Which types of cubic operator raise the lower bound

Example 1: the nitronium ion, in 6-31G

The nitronium ion (NO₂⁺, SMILES O=[N+]=O, with its heavy atoms numbered from the left). Its nuclei are fixed at these points, in Å:
O1 0 0 1.091
N 0 0 0
O3 0 0 −1.091
We keep 16 electrons in 24 localized RHF/6-31G orbitals, and freeze 6 core electrons. Filled in Hartree–Fock: 1 = sp(O1), 2 = σ(O1–N), 3 = πx(O1–N), 4 = πy(O1–N), 5 = σ(N–O3), 6 = πx(N–O3), 7 = πy(N–O3), 8 = sp(O3). Empty: 9 = σ*(O1–N), 10 = πx*(O1–N–O3), 11 = πy*(O1–N–O3), 12 = σ*(N–O3). Outer (empty, and beyond the valence shells): 13–16 = s, px, py, pz on O1; 17–20 = s, px, py, pz on N; 21–24 = s, px, py, pz on O3.

H is the Hamiltonian in these orbitals, defined by its integrals rounded to doubles, and E₀ is its lowest singlet energy, in this finite basis and not the continuum. Energies are in millihartree, measured from the Hartree–Fock energy, rounded to −203.50834 hartree. Hartree–Fock means the solution that our iterations reach, which need not be the lowest. Bounds are proved, rounding errors included, and other numbers are only computed. The bounds are rounded outwards, and the windows between them come from the printed numbers, as do percentages. A solve can stop short of its optimum, usually by under 0.1 millihartree, so two solves of the same program can differ slightly.

A lower bound L comes from a semidefinite program that writes H − L as a sum of squares, plus terms that vanish at this electron number and spin. The P, Q and G conditions supply the squares O†O in which O is a sum of terms a_p a_q (P), of terms a†_p a†_q (Q), or of terms a†_p a_q and a constant (G). The T2′ condition supplies (C + u)†(C + u) + (C + v)(C + v)†, whose three-body parts cancel. Here C is a sum of cubic terms a†_p a_q a_r, and u and v are sums of single annihilators. We use the doublet part of T2′, in which C has spin ½ and is a sum of terms E_pq a_r, where E_pq = a†_p↑ a_q↑ + a†_p↓ a_q↓. The dual program minimizes the energy over one- and two-electron density matrices that give the vanishing terms a zero mean and no allowed square a negative one. No real state need have these relaxed density matrices. A square's mean is a quadratic form in its coefficients, so each condition says that this form's matrix has no negative eigenvalue. To write it, we normal-order the terms with respect to Hartree–Fock, and count distinct products of spin-orbital operators as orthonormal.

An upper bound comes from a trial state, for which we try two or more choices of orbitals and starting point, suggested by a rough solve with T2′, and keep the most promising. Apart from the bound, we compute the state's second-order perturbation correction, from a random sample of its terms if there are too many to sum.

A selected-CI trial state of about 2 million determinants in natural orbitals gives E₀ ≤ −412.9, and second-order perturbation theory would lower its energy by 0.94. P, Q and G give E₀ ≥ −506.4, so the window between the bounds is 93.5 wide.

The whole T2′ matrix has rows for 24³ = 13824 index triples pqr. It gives E₀ ≥ −417.4, a window of 4.5. We now build it up by type, with u and v ranging over all orbitals. We sort the orbitals into classes: f = 1–8 (filled); e = 9–12 (empty valence); o = 13–24 (outer). A pattern such as o†fo stands for the terms a†_p a_q a_r with p in o, one of q and r in f and the other in o, and ∗ is any orbital. Each round tries adding each of several patterns, and keeps the one that gains most. We stop after 11 rounds, or sooner if we have 94% of the whole matrix's gain or fewer than three candidates.

Before trying a change, we find the lowest and the fifth-lowest eigenvalue of the enlarged T2′ matrix at the present relaxed density matrices, in thousandths. A negative eigenvalue is a violation, and any above −0.05 is shown as 0.

We consider the patterns with at most one ∗. A round's candidates are those that hold under 45% of all triples and would add something, counting as one any that would add the same triples. If that makes 20 or more, we cut them down to those that would add at least 10% to our triples, or at least 2% of all triples. If there are more than twelve candidates, we make a quick estimate of the lowest eigenvalue with each, and try the seven with the lowest estimates, and four others at random.

Round 1. We try 11 of the 33 candidates.
pattern | new triples | lowest eigenvalue | fifth
f†fe | 512 | −12.3 | −5.2
f†f∗ | 2560 | −16.7 | −8.9
f†eo | 768 | 0 | 0
f†e∗ | 1408 | −12.7 | −6.5
e†ff | 256 | −7.9 | 0
e†f∗ | 1280 | −11.7 | −5.5
o†fe | 768 | −0.7 | 0
o†eo | 1152 | 0 | 0
o†o∗ | 5184 | −1.8 | −0.5
∗†ff | 1536 | −20.5 | −4.1
∗†fe | 1536 | −13.5 | −6.6
Gains (here and below, from the unrounded bounds), largest first: ∗†ff 27.2, f†e∗ 15.3, f†f∗ 13.0, e†f∗ 7.5, ∗†fe 6.3, f†fe 3.9, e†ff 2.1, o†o∗ 0.64, o†fe 0.02, f†eo 0.00, o†eo 0.00.
We add ∗†ff, which makes 1536 triples and gives E₀ ≥ −479.2, a window of 66.3.

Round 2, with ∗†ff. We try 11 of the 27 candidates.
pattern | new triples | lowest eigenvalue | fifth
f†fe | 512 | −10.0 | −6.2
f†f∗ | 2048 | −10.9 | −7.7
f†eo | 768 | −2.8 | −0.7
f†e∗ | 1408 | −10.7 | −9.5
f†o∗ | 3456 | −6.0 | −3.0
e†f∗ | 1024 | −6.4 | −5.7
e†e∗ | 704 | −8.0 | −5.4
o†e∗ | 2112 | −7.1 | −2.8
∗†fe | 1536 | −12.2 | −7.8
∗†ee | 384 | −6.4 | −3.6
∗†eo | 2304 | −5.4 | −3.8
Gains, largest first: ∗†fe 26.0, f†e∗ 20.2, f†f∗ 16.0, e†f∗ 14.6, o†e∗ 14.2, e†e∗ 11.9, f†fe 9.9, f†o∗ 8.8, ∗†eo 6.8, ∗†ee 5.7, f†eo 1.6.
We add ∗†fe, which makes 3072 triples and gives E₀ ≥ −453.3, a window of 40.4.

Round 3, with ∗†ff and ∗†fe. We try 11 of the 19 candidates.
pattern | new triples | lowest eigenvalue | fifth
f†fo | 1536 | −1.4 | −1.0
f†e∗ | 896 | −5.3 | −2.0
f†o∗ | 3456 | −5.2 | −2.7
e†fo | 768 | −2.7 | −1.4
e†e∗ | 448 | −3.0 | −0.8
e†o∗ | 1728 | −2.7 | −1.5
o†fo | 2304 | −4.3 | −2.7
o†e∗ | 1344 | −3.8 | −2.8
o†o∗ | 5184 | −5.1 | −4.0
∗†fo | 4608 | −4.9 | −3.1
∗†ee | 384 | −4.0 | −2.8
Gains, largest first: ∗†fo 21.0, o†o∗ 18.3, f†o∗ 14.0, o†fo 13.6, e†o∗ 9.2, f†e∗ 8.7, o†e∗ 7.5, e†fo 7.0, f†fo 5.1, ∗†ee 5.1, e†e∗ 3.0.
We add ∗†fo, which makes 7680 triples and gives E₀ ≥ −432.3, a window of 19.4.

Round 4, with ∗†ff, ∗†fe and ∗†fo. We try 11 of the 18 candidates.
pattern | new triples | lowest eigenvalue | fifth
f†ee | 128 | −3.1 | −1.3
f†e∗ | 896 | −4.0 | −2.2
e†ee | 64 | −1.6 | −0.2
e†eo | 384 | −0.4 | −0.2
e†e∗ | 448 | −1.8 | −0.4
e†o∗ | 960 | −0.6 | −0.3
o†e∗ | 1344 | −2.0 | −1.3
o†oo | 1728 | −0.4 | −0.1
o†o∗ | 2880 | −1.4 | −1.3
∗†ee | 384 | −3.2 | −1.8
∗†eo | 2304 | −1.7 | −1.4
Gains, largest first: f†e∗ 8.7, ∗†ee 7.8, f†ee 5.4, ∗†eo 4.8, o†e∗ 3.8, o†o∗ 3.3, e†e∗ 2.0, e†o∗ 1.5, e†ee 1.1, e†eo 1.1, o†oo 1.1.
We add f†e∗, which makes 8576 triples and gives E₀ ≥ −423.6, a window of 10.7.

Round 5, with ∗†ff, ∗†fe, ∗†fo and f†e∗. We try 11 of the 14 candidates.
pattern | new triples | lowest eigenvalue | fifth
e†ee | 64 | −2.4 | −0.2
e†eo | 384 | −0.3 | −0.1
e†e∗ | 448 | −2.5 | −0.3
e†oo | 576 | −0.2 | 0
o†ee | 192 | −0.8 | −0.8
o†e∗ | 1344 | −1.1 | −0.9
o†oo | 1728 | −0.3 | −0.2
o†o∗ | 2880 | −0.7 | −0.4
∗†ee | 256 | −2.7 | −0.9
∗†eo | 1536 | −0.6 | −0.4
∗†oo | 3456 | −0.5 | −0.4
Gains, largest first: o†e∗ 2.9, ∗†oo 2.5, ∗†ee 2.4, o†o∗ 2.3, ∗†eo 2.2, e†e∗ 1.9, o†ee 1.4, e†ee 1.2, e†eo 0.97, o†oo 0.86, e†oo 0.38.
We add o†e∗, which makes 9920 triples and gives E₀ ≥ −420.6, a window of 7.7.

So 72% of the triples gain 85.8 of the possible 89.0, or 96%.

Example 2: nitryl fluoride with its F–N bond stretched to 1.75 Å, in the valence orbitals of 6-31G

The definitions and methods carry over from above, with every symbol now referring to this example.

Nitryl fluoride (FNO₂, SMILES F[N+](=O)[O-], with its heavy atoms numbered from the left), with its F–N bond stretched from 1.54 to 1.75 Å. Its nuclei are fixed at these points, in Å:
F 0 0 1.453
N 0 0 −0.297
O3 0 −1.077 −0.687
O4 0 1.077 −0.687
We keep 24 electrons in 16 localized RHF/6-31G valence orbitals, freeze 8 core electrons and leave out everything beyond the span of the intrinsic atomic orbitals (built on a minimal ANO-RCC basis). Filled in Hartree–Fock: 1 = s(F), 2 = px(F), 3 = py(F), 4 = σ(F–N), 5 = σ(N–O3), 6 = πx(N–O3), 7 = σ(N–O4), 8 = πx(N–O4), 9 = s(O3), 10 = p(O3), 11 = s(O4), 12 = p(O4). Empty: 13 = pz(F) + pz(N) − p(O3) − p(O4), 14 = σ*(N–O3), 15 = πx*(O3–N–O4), 16 = σ*(N–O4).

Energies are in millihartree, measured from the Hartree–Fock energy, rounded to −303.21723 hartree.

A selected-CI trial state of about 200,000 determinants in natural orbitals gives E₀ ≤ −257.0, and second-order perturbation theory would lower its energy by less than 0.01. P, Q and G give E₀ ≥ −294.4, so the window between the bounds is 37.4 wide.

The whole T2′ matrix has rows for 16³ = 4096 index triples pqr. It gives E₀ ≥ −259.6, a window of 2.6. We now build it up by type, with u and v ranging over all orbitals. We sort the orbitals into classes: c = 4, 13, 15 (most correlated, with an occupation in the trial state more than 0.1 from Hartree–Fock's); f = 1–3, 5–12 (other filled); e = 14, 16 (other empty). A pattern such as e†ce stands for the terms a†_p a_q a_r with p in e, one of q and r in c and the other in e, and ∗ is any orbital. Each round tries adding each of several patterns, and keeps the one that gains most per new triple.

We consider the patterns with at most one ∗. If there are more than twelve candidates, we make a quick estimate of the lowest eigenvalue with each, and try the seven with the lowest ratio of that to (new triples)^0.6, and four others at random.

Round 1. We try 11 of the 31 candidates.
pattern | new triples | lowest eigenvalue | fifth
c†cc | 27 | 0 | 0
c†cf | 198 | 0 | 0
c†fe | 132 | −0.4 | 0
f†cf | 726 | −2.3 | −0.8
f†c∗ | 957 | −3.2 | −2.5
f†fe | 484 | −2.9 | −1.0
f†e∗ | 660 | −4.5 | −1.6
e†e∗ | 120 | −0.7 | 0
∗†cc | 144 | 0 | 0
∗†cf | 1056 | −3.0 | −1.8
∗†fe | 704 | −3.4 | −2.1
Gains (here and below, from the unrounded bounds), largest first: f†e∗ 3.2, ∗†fe 2.0, f†c∗ 1.3, f†fe 0.72, ∗†cf 0.45, f†cf 0.17, e†e∗ 0.06, c†cc 0.00, c†cf 0.00, c†fe 0.00, ∗†cc 0.00.
We add f†e∗, which makes 660 triples and gives E₀ ≥ −291.2, a window of 34.2.

Round 2, with f†e∗. We try 11 of the 19 candidates.
pattern | new triples | lowest eigenvalue | fifth
c†c∗ | 261 | −5.6 | −2.0
c†f∗ | 693 | −4.3 | −2.8
c†e∗ | 180 | −3.4 | −1.9
f†cc | 99 | −4.9 | −0.7
f†ff | 1331 | −3.9 | −1.0
e†c∗ | 174 | −3.6 | −0.8
e†ff | 242 | −2.4 | −0.2
e†fe | 88 | −2.5 | −0.2
e†f∗ | 462 | −4.2 | −0.9
e†e∗ | 120 | −3.1 | −1.2
∗†cc | 144 | −6.3 | −1.9
Gains, largest first: ∗†cc 4.9, c†e∗ 4.1, c†f∗ 4.0, e†f∗ 3.7, c†c∗ 3.2, f†ff 2.6, e†e∗ 2.4, f†cc 2.3, e†c∗ 2.0, e†ff 1.8, e†fe 1.2.
We add ∗†cc, which makes 804 triples and gives E₀ ≥ −286.3, a window of 29.3.

Round 3, with f†e∗ and ∗†cc. We try 11 of the 16 candidates.
pattern | new triples | lowest eigenvalue | fifth
c†c∗ | 234 | −5.4 | −2.5
c†f∗ | 693 | −4.3 | −3.1
c†e∗ | 180 | −4.6 | −1.9
f†cf | 726 | −5.3 | −3.5
e†cf | 132 | −2.0 | −0.2
e†c∗ | 156 | −2.9 | −1.0
e†fe | 88 | −2.7 | −0.5
e†f∗ | 462 | −4.2 | −1.5
e†e∗ | 120 | −3.7 | −1.7
∗†cf | 1056 | −9.0 | −5.7
∗†fe | 220 | −2.9 | −1.5
Gains, largest first: ∗†cf 13.9, f†cf 8.9, c†e∗ 6.2, c†f∗ 5.9, c†c∗ 4.9, e†f∗ 4.5, e†e∗ 3.4, ∗†fe 3.1, e†c∗ 2.2, e†fe 1.7, e†cf 1.1.
We add c†e∗, which makes 984 triples and gives E₀ ≥ −280.1, a window of 23.1.

Round 4, with f†e∗, ∗†cc and c†e∗. We try 11 of the 14 candidates.
pattern | new triples | lowest eigenvalue | fifth
c†cf | 198 | −1.4 | −0.9
f†cf | 726 | −5.4 | −4.0
f†ff | 1331 | −2.7 | −1.5
e†cf | 132 | −0.6 | −0.1
e†ce | 24 | −1.4 | −0.4
e†c∗ | 156 | −2.0 | −0.6
e†fe | 88 | −1.2 | −0.2
e†f∗ | 462 | −2.9 | −0.8
e†ee | 8 | −1.0 | 0
e†e∗ | 120 | −1.9 | −1.1
∗†cf | 1056 | −6.8 | −5.3
Gains, largest first: ∗†cf 13.1, f†cf 10.1, f†ff 4.2, e†f∗ 2.5, c†cf 2.2, e†e∗ 1.6, e†c∗ 1.4, e†ce 0.79, e†fe 0.66, e†cf 0.44, e†ee 0.28.
We add e†ee, which makes 992 triples and gives E₀ ≥ −279.8, a window of 22.8.

Round 5, with f†e∗, ∗†cc, c†e∗ and e†ee. We try 11 of the 13 candidates.
pattern | new triples | lowest eigenvalue | fifth
c†ff | 363 | −2.3 | −0.4
f†cf | 726 | −5.9 | −4.1
f†ff | 1331 | −2.8 | −1.5
e†cf | 132 | −0.7 | −0.1
e†ce | 24 | −1.6 | −0.4
e†c∗ | 156 | −2.5 | −0.5
e†ff | 242 | −2.2 | −0.2
e†fe | 88 | −0.9 | −0.2
e†f∗ | 462 | −3.2 | −0.9
e†e∗ | 112 | −1.7 | −0.5
∗†cf | 1056 | −7.4 | −5.3
Gains, largest first: ∗†cf 13.3, f†cf 10.3, f†ff 4.2, e†f∗ 2.6, c†ff 1.9, e†c∗ 1.4, e†ff 1.4, e†e∗ 1.3, e†ce 0.75, e†fe 0.58, e†cf 0.50.
We add e†ce, which makes 1016 triples and gives E₀ ≥ −279.0, a window of 22.0.

Round 6, with f†e∗, ∗†cc, c†e∗, e†ee and e†ce.
pattern | new triples | lowest eigenvalue | fifth
c†cf | 198 | −1.5 | −1.0
c†ff | 363 | −1.8 | −0.5
c†f∗ | 561 | −3.7 | −2.1
f†cf | 726 | −6.0 | −4.0
f†ff | 1331 | −2.7 | −1.5
e†cf | 132 | −0.8 | −0.2
e†ff | 242 | −2.0 | −0.5
e†fe | 88 | −0.7 | −0.2
e†f∗ | 462 | −2.8 | −1.2
∗†cf | 1056 | −7.4 | −5.1
Gains, largest first: ∗†cf 13.0, f†cf 9.8, f†ff 4.6, c†f∗ 4.4, e†f∗ 2.6, c†cf 2.3, c†ff 1.9, e†ff 1.3, e†cf 0.59, e†fe 0.59.
We add f†cf, which makes 1742 triples and gives E₀ ≥ −269.2, a window of 12.2.

Round 7, with f†e∗, ∗†cc, c†e∗, e†ee, e†ce and f†cf.
pattern | new triples | lowest eigenvalue | fifth
c†cf | 198 | −1.4 | −0.8
c†ff | 363 | −0.9 | −0.4
c†f∗ | 561 | −2.8 | −1.2
f†ff | 1331 | −1.8 | −1.2
e†cf | 132 | −0.5 | −0.1
e†ff | 242 | −2.1 | −0.2
e†fe | 88 | −0.3 | −0.1
e†f∗ | 462 | −2.8 | −0.4
∗†cf | 330 | −1.8 | −1.2
Gains, largest first: c†f∗ 4.2, ∗†cf 3.2, f†ff 2.9, e†f∗ 2.8, c†cf 2.4, c†ff 1.8, e†ff 1.7, e†cf 0.66, e†fe 0.60.
We add c†cf, which makes 1940 triples and gives E₀ ≥ −266.8, a window of 9.8.

Round 8, with f†e∗, ∗†cc, c†e∗, e†ee, e†ce, f†cf and c†cf.
pattern | new triples | lowest eigenvalue | fifth
c†ff | 363 | −1.0 | −0.4
f†ff | 1331 | −1.8 | −1.3
e†cf | 132 | −0.5 | −0.1
e†ff | 242 | −1.8 | −0.2
e†fe | 88 | −0.3 | −0.1
e†f∗ | 462 | −2.3 | −0.4
Gains, largest first: e†f∗ 2.8, f†ff 2.5, c†ff 1.8, e†ff 1.6, e†cf 0.74, e†fe 0.53.
We add e†ff, which makes 2182 triples and gives E₀ ≥ −265.2, a window of 8.2.

Round 9, with f†e∗, ∗†cc, c†e∗, e†ee, e†ce, f†cf, c†cf and e†ff.
pattern | new triples | lowest eigenvalue | fifth
c†ff | 363 | −2.0 | −1.2
f†ff | 1331 | −1.5 | −1.2
e†cf | 132 | −0.6 | −0.1
e†fe | 88 | −0.2 | −0.1
e†f∗ | 220 | −0.7 | −0.2
Gains, largest first: f†ff 2.4, c†ff 2.3, e†f∗ 1.2, e†cf 0.87, e†fe 0.44.
We add e†cf, which makes 2314 triples and gives E₀ ≥ −264.4, a window of 7.4.

Round 10, with f†e∗, ∗†cc, c†e∗, e†ee, e†ce, f†cf, c†cf, e†ff and e†cf.
pattern | new triples | lowest eigenvalue | fifth
c†ff | 363 | −2.0 | −1.1
f†ff | 1331 | −1.6 | −1.2
e†fe | 88 | −0.1 | −0.1
Gains, largest first: c†ff 2.3, f†ff 2.3, e†fe 0.31.
We add c†ff, which makes 2677 triples and gives E₀ ≥ −262.1, a window of 5.1.

So 65% of the triples gain 32.3 of the possible 34.8, or 93%.

Example 3: hydrogen peroxide, in 6-31G

The definitions and methods carry over from above, with every symbol now referring to this example.

Hydrogen peroxide (H₂O₂, SMILES OO, with its heavy atoms numbered from the left). Its nuclei are fixed at these points, in Å:
O1 0.144 0.696 0
O2 −0.144 −0.696 0
H3 −0.739 1.085 0
H4 0.739 −1.085 0
We keep 14 electrons in 20 localized RHF/6-31G orbitals, and freeze 4 core electrons. Filled in Hartree–Fock: 1 = sp(O1), 2 = pz(O1), 3 = σ(O1–O2), 4 = σ(O1–H3), 5 = sp(O2), 6 = pz(O2), 7 = σ(O2–H4). Empty: 8 = σ*(O1–O2), 9 = σ*(O1–H3), 10 = σ*(O2–H4). Outer (empty, and beyond the valence shells): 11–14 = s, px, py, pz on O1; 15–18 = s, px, py, pz on O2; 19 = s on H3; 20 = s on H4.

Energies are in millihartree, measured from the Hartree–Fock energy, rounded to −150.70875 hartree.

A selected-CI trial state of about 2 million determinants in localized orbitals gives E₀ ≤ −265.7, and second-order perturbation theory would lower its energy by 0.15. P, Q and G give E₀ ≥ −315.8, so the window between the bounds is 50.1 wide.

The whole T2′ matrix has rows for 20³ = 8000 index triples pqr. It gives E₀ ≥ −267.3, a window of 1.6. We now build it up by type, with u and v ranging over all orbitals. We sort the orbitals into classes: f = 1–7 (filled); e = 8–10 (empty valence); o = 11–20 (outer). A pattern such as o†fo stands for the terms a†_p a_q a_r with p in o, one of q and r in f and the other in o, and ∗ is any orbital. Each round tries adding each of several patterns, and keeps the one that gains most.

We consider the patterns with a class for every index and, since their lowest eigenvalues all look small beside the whole matrix's gain, also those with two ∗. If there are more than twelve candidates, we make a quick estimate of the lowest eigenvalue with each, and try the seven with the lowest estimates, and four others at random.

Round 1. We try 11 of the 21 candidates.
pattern | new triples | lowest eigenvalue | fifth
f†fe | 294 | −3.6 | −1.7
f†fo | 980 | −2.7 | −1.8
e†ff | 147 | −1.0 | 0
e†fe | 126 | −2.1 | 0
e†eo | 180 | 0 | 0
o†ff | 490 | −1.1 | 0
o†fo | 1400 | −2.1 | −0.6
o†eo | 600 | 0 | 0
f†∗∗ | 2800 | −15.5 | −10.5
e†∗∗ | 1200 | −5.1 | −2.6
∗†e∗ | 2220 | −10.2 | −5.0
Gains (here and below, from the unrounded bounds), largest first: f†∗∗ 24.5, ∗†e∗ 10.9, e†∗∗ 1.8, f†fo 0.72, o†fo 0.61, o†ff 0.34, f†fe 0.33, e†ff 0.12, e†fe 0.06, e†eo 0.00, o†eo 0.00.
We add f†∗∗, which makes 2800 triples and gives E₀ ≥ −291.3, a window of 25.6.

Round 2, with f†∗∗. We try 11 of the 14 candidates.
pattern | new triples | lowest eigenvalue | fifth
e†ff | 147 | −1.1 | −0.2
e†fe | 126 | −2.5 | −0.9
e†fo | 420 | −1.3 | −0.9
e†eo | 180 | −1.6 | −0.4
e†oo | 300 | −0.6 | −0.3
o†ff | 490 | −1.3 | −0.8
o†fe | 420 | −0.8 | −0.4
o†fo | 1400 | −1.6 | −1.3
o†eo | 600 | −1.8 | −0.9
e†∗∗ | 1200 | −4.5 | −2.6
∗†e∗ | 1443 | −4.7 | −2.6
Gains, largest first: ∗†e∗ 9.6, e†∗∗ 8.4, o†fo 5.1, o†ff 3.7, o†eo 2.3, e†fe 1.9, e†fo 1.9, e†eo 1.9, o†fe 1.1, e†oo 0.98, e†ff 0.96.
We add ∗†e∗, which makes 4243 triples and gives E₀ ≥ −281.7, a window of 16.0.

Round 3, with f†∗∗ and ∗†e∗.
pattern | new triples | lowest eigenvalue | fifth
e†ff | 147 | −0.7 | −0.3
e†fo | 420 | −0.5 | −0.4
e†oo | 300 | −0.2 | −0.1
o†ff | 490 | −0.8 | −0.5
o†fo | 1400 | −1.3 | −0.8
o†oo | 1000 | −0.7 | −0.5
e†∗∗ | 867 | −0.9 | −0.6
Gains, largest first: o†fo 5.2, o†ff 4.6, e†∗∗ 4.0, e†ff 2.3, o†oo 2.3, e†fo 1.3, e†oo 0.75.
We add o†fo, which makes 5643 triples and gives E₀ ≥ −276.5, a window of 10.8.

Round 4, with f†∗∗, ∗†e∗ and o†fo.
pattern | new triples | lowest eigenvalue | fifth
e†ff | 147 | −0.5 | −0.2
e†fo | 420 | −0.5 | −0.3
e†oo | 300 | −0.3 | −0.1
o†ff | 490 | −0.6 | −0.4
o†oo | 1000 | −0.4 | −0.2
e†∗∗ | 867 | −0.7 | −0.5
Gains, largest first: e†∗∗ 3.7, o†ff 2.7, e†ff 1.7, e†fo 1.6, o†oo 1.2, e†oo 0.97.
We add e†∗∗, which makes 6510 triples and gives E₀ ≥ −272.8, a window of 7.1.

So 81% of the triples gain 43.0 of the possible 48.5, or 89%.